Classical Heisenberg spins on the hyperoctagon lattice, with J₁, J₂, J₃ and J₄′

The infinite hyperoctagon lattice has sites (1,0,−1), (0,0,0), (−1,1,0), (0,−1,1), repeated with periods (2,2,2), (2,−2,2) and (−2,2,2), with metric R² = x² + y² + z². Each site has a classical unit vector S in three dimensions, and H = Σ J Sᵢ·Sⱼ, counting each pair once, with couplings labelled by symmetry class.

class | R² | example | pairs per site
1 | 2 | (0,0,0) to (−1,1,0) | 3/2
2 | 6 | (2,1,−1) to (0,0,0) | 3
3 | 10 | (0,0,0) to (3,1,0) | 3
4′ | 12 | (0,0,0) to (2,2,2) | 1

Bound the ground-state energy per site, E₀, for (J₁, J₂, J₃, J₄′) = (3, 1, −1, 1), (4, −1, −1, −1), (6, −1, −2, 1) and (12, 4, 2, −1).

Decimal bounds are rounded outwards (lower ones down, upper ones up). The field that saturates the spins is rounded up, and gaps come from the printed bounds.

The Luttinger–Tisza method relaxes |S| = 1 on every site to ⟨|S|²⟩ = 1 on average. The energy is then a quadratic form in Fourier modes, so E₀ ≥ min λ(k), where λ is the lowest eigenvalue of Λ = ½ Σ J e^(ik·r), summed over the separations r from one sublattice to another. Here k·r = ux + vy + wz, and the sublattices are those of (0,0,0), (0,−1,1), (1,0,−1) and (−1,1,0). The nonzero upper entries are
Λ₁₁ = J₄′ cos(2u+2v+2w)
Λ₁₂ = (1/2)J₁ e^(i(−v+w)) + (1/2)J₂(e^(i(2u+v−w)) + e^(i(−2u+v−w))) + (1/2)J₃(e^(i(3v+w)) + e^(i(−v−3w)))
Λ₁₃ = (1/2)J₁ e^(i(u−w)) + (1/2)J₂(e^(i(−u+2v+w)) + e^(i(−u−2v+w))) + (1/2)J₃(e^(i(u+3w)) + e^(i(−3u−w)))
Λ₁₄ = (1/2)J₁ e^(i(−u+v)) + (1/2)J₂(e^(i(u−v+2w)) + e^(i(u−v−2w))) + (1/2)J₃(e^(i(3u+v)) + e^(i(−u−3v)))
Λ₂₂ = J₄′ cos(2u−2v−2w)
Λ₂₃ = (1/2)J₁ e^(i(−u−v)) + (1/2)J₂(e^(i(u+v+2w)) + e^(i(u+v−2w))) + (1/2)J₃(e^(i(3u−v)) + e^(i(−u+3v)))
Λ₂₄ = (1/2)J₁ e^(i(u+w)) + (1/2)J₂(e^(i(−u+2v−w)) + e^(i(−u−2v−w))) + (1/2)J₃(e^(i(u−3w)) + e^(i(−3u+w)))
Λ₃₃ = J₄′ cos(2u−2v+2w)
Λ₃₄ = (1/2)J₁ e^(i(−v−w)) + (1/2)J₂(e^(i(2u+v+w)) + e^(i(−2u+v+w))) + (1/2)J₃(e^(i(3v−w)) + e^(i(−v+3w)))
Λ₄₄ = J₄′ cos(2u+2v−2w)

Symmetric points of the zone, with some exact eigenvalues, are:
k₁ = (0°, 0°, 0°): (2J₄′ − J₁ − 2J₂ − 2J₃)/2 (×3), (3J₁ + 6J₂ + 6J₃ + 2J₄′)/2
k₂ = (90°, 0°, 0°): (6J₂ − 3J₁ − 6J₃ − 2J₄′)/2, (J₁ − 2J₂ + 2J₃ − 2J₄′)/2 (×3)
k₃ = (45°, 45°, 0°): (2J₃ − J₁ − 2J₂ − 2J₄′)/2, (J₁ − 2J₂ − 2J₃ + 2J₄′)/2, and two more
k₄ = (45°, 45°, 45°)

For (3, 1, −1, 1), in terms of each class's mean C = ⟨Sᵢ·Sⱼ⟩, the energy per site is E = (9/2)C₁ + 3C₂ − 3C₃ + C₄′ ≥ −23/2. A squared sum of the spins a, b, c, … of a cluster is never negative, and averaging it over the cluster's symmetry images constrains these means. Brackets give the classes of its pairs. Elaborate squares can do better than simple ones, but are listed only where they match the best bound from λ.
On the tetrahedron a (0,0,0), b (3,1,0), c (1,−1,2), d (2,2,2) [ac, bd in class 2; ab, cd in 3; ad, bc in 4′], ⟨|b + c − a − d|²⟩ = 4 − 4C₂ − 4C₃ + 4C₄′, so L₁ = 1 − C₂ − C₃ + C₄′ ≥ 0.
On the centred triangle a (1,0,−1), b (0,0,0), c (−1,1,0), d (0,−1,1) [ab, bc, bd in 1; ac, ad, cd in 2], ⟨|a + b + c + d|²⟩ = 4 + 6C₁ + 6C₂, so L₂ = 2 + 3C₁ + 3C₂ ≥ 0.
On the tetrahedron a (1,0,−1), b (0,0,0), c (3,1,0), d (0,3,1) [ab in 1; ac in 2; bc, bd in 3; ad, cd in a further class 5, with R² = 14], L₃ = ⟨|a + 2b − c − d|²⟩ = 7 + 4C₁ − 2C₂ − 8C₃ ≥ 0.
On the tetrahedron a (1,0,−1), b (0,0,0), c (3,1,0), d (1,−1,2) [ab in 1; ac, bd in 2; ad, bc in 3; cd in 4′], ⟨|a − b + c − d|²⟩ = 4 − 2C₁ + 4C₂ − 4C₃ − 2C₄′, so L₄ = 2 − C₁ + 2C₂ − 2C₃ − C₄′ ≥ 0. So E + 1135/204 = (21/17)L₁ + (139/102)L₂ + (11/68)L₃ + (4/17)L₄ ≥ 0.
In floating point, λ = −1/2, −3/2, −9/2, −4.3301 at the symmetric points. The least found is −5, at k = (60°, 30°, 30°). A grid of N steps along each reciprocal period misses at most B(2π/N)²/8, where B sums bounds on Λ's second derivatives in those phases. With B = 165/16, the grids N = 8, 64, 8192 (refined only where needed, in interval arithmetic) have the least λ = −4.9142, −4.9984, −5, and so prove E₀ ≥ −5.71, −5.011, −5.0001, in 3 s. The eigenvector there would need |S|² = (4/3, 0, 4/3, 4/3) on the sublattices.
Coplanar spins at azimuth k·r + φ on the site at r (one φ for each sublattice), with k = (0°, 61.2°, 28.8°), φ = (0°, 139.5°, −65.3°, −155.3°), all at polar angle 90° (as whenever none is given), have C = (−0.26276, −0.28567, 0.52330, −0.28711) and E ≤ −3.8964. Collinear spins with periods (0,4,0), (4,0,4), (4,0,−4), pointing along [1,0,0] at (0,0,0), (3,1,0), (0,3,1), (1,0,3), (3,2,1), (2,1,3), (2,2,−2), (1,3,−2); [−1,0,0] at (4,0,0), (1,0,−1), (−1,1,0), (2,2,2), (1,3,2), (2,1,−1), (−1,2,1), (4,3,1), have C = (−1/3, −1/3, 1/3, −1) and E = −9/2. So −5.0001 ≤ E₀ ≤ −9/2. Relative to the size of the upper bound, the gaps were 156% (bonds), 24% (squares) and 11% (Luttinger–Tisza). The lower bound used only ⟨|S|²⟩ = 1, so it holds for every mode. The uniform mode has eigenvalue 11/2, so at magnetization M, E ≥ −5.0001 + 10.5001M², and a field h ≥ 21.01, which adds −hM, saturates the spins.

For (4, −1, −1, −1), E = 6C₁ − 3C₂ − 3C₃ − C₄′ ≥ −13.
On the sites of L₂, L₅ = ⟨|a + 2b + c + d|²⟩ = 7 + 12C₁ + 6C₂ ≥ 0.
On the sites of L₁, ⟨|a + b − c − d|²⟩ = 4 − 4C₂ + 4C₃ − 4C₄′, so L₆ = 1 − C₂ + C₃ − C₄′ ≥ 0.
On (1,0,−1), (0,0,0), (3,1,0) [ab in 1; ac in 2; bc in 3], L₇ = ⟨|a + b − c|²⟩ = 3 + 2C₁ − 2C₂ − 2C₃ ≥ 0. So E + 39/5 = (1/5)L₅ + (3/5)L₆ + (9/5)L₇ + (2/5)(1 − C₄′) ≥ 0.
Here λ = −1, −5, −6.6569, −5.1962 at the symmetric points. The least found is −6.6569, at k₃. With B = 21/2, the grids N = 8, 64, 8192 each have the least λ = −6.65685, and so prove E₀ ≥ −7.47, −6.670, −6.6569, in 2 s.
Coplanar spins with k = (115.9°, 64.1°, 115.9°), φ = (0°, 180°, 180°, 180°) have C = (−0.80920, 0.50042, −0.19163, −0.23650) and E ≤ −5.5450. Coplanar spins, optimized in the 16-site cell with periods (0,4,0), (4,0,4), (4,0,−4) (directions not listed), have C = (−0.70715, 1/3, 0.23566, 0.70699) and E ≤ −6.6568. So −6.6569 ≤ E₀ ≤ −6.6568. The gaps were 95% (bonds), 17% (squares) and 0.0015% (Luttinger–Tisza, all from the grid and rounding).

For (6, −1, −2, 1), E = 9C₁ − 3C₂ − 6C₃ + C₄′ ≥ −19.
On the sites of L₄, ⟨|a + b − c − d|²⟩ = 4 + 2C₁ − 4C₂ − 4C₃ + 2C₄′, so L₈ = 2 + C₁ − 2C₂ − 2C₃ + C₄′ ≥ 0. So E + 10 = (1/8)L₃ + (3/8)L₅ + (3/2)L₇ + L₈ ≥ 0.
Here λ = 1, −7, −8.2111, −8.6603 at the symmetric points. The least found is −8.8105, at k = (45°, 45°, 35.9°). With B = 63/4, the grids N = 8, 64, 8192 have the least λ = −8.7028, −8.8100, −8.8105, and so prove E₀ ≥ −10.0, −8.829, −8.8106, in 10 s. The eigenvector there would need |S|² = (0.45, 1.55, 1.55, 0.45) on the sublattices.
Coplanar spins with k = (56.2°, 56.2°, 56.2°), φ = (0°, 180°, 180°, 180°) have C = (−0.690535, 0.263143, 0.164250, −0.055337) and E ≤ −8.0450. Noncoplanar spins, optimized in the 16-site cell with periods (4,4,0), (4,0,4), (0,4,4) (directions not listed), have C = (−0.57735, 0, 0.57735, 0) and E ≤ −8.6602. So −8.8106 ≤ E₀ ≤ −8.6602. The gaps were 119% (bonds), 15% (squares) and 1.7% (Luttinger–Tisza).

For (12, 4, 2, −1), E = 18C₁ + 12C₂ + 6C₃ − C₄′ ≥ −37.
On the tetrahedron a (1,0,−1), b (2,1,−1), c (0,0,0), d (−1,1,0) [ab, ac, cd in 1; ad, bc in 2; bd in 3], ⟨|a + b + c + d|²⟩ = 4 + 6C₁ + 4C₂ + 2C₃, so L₉ = 2 + 3C₁ + 2C₂ + C₃ ≥ 0. So E + 13 = L₂ + L₆ + 5L₉ ≥ 0.
Here λ = −13, −11, −9, −6.9282 at the symmetric points. The least found is −13, at k₁.
Collinear spins with k = (0°, 0°, 0°), φ = (0°, 0°, 180°, 180°) have C = (−1/3, −1/3, −1/3, 1) and E = −13. So E₀ = −13. The gaps were 185% (bonds) and 0 (squares).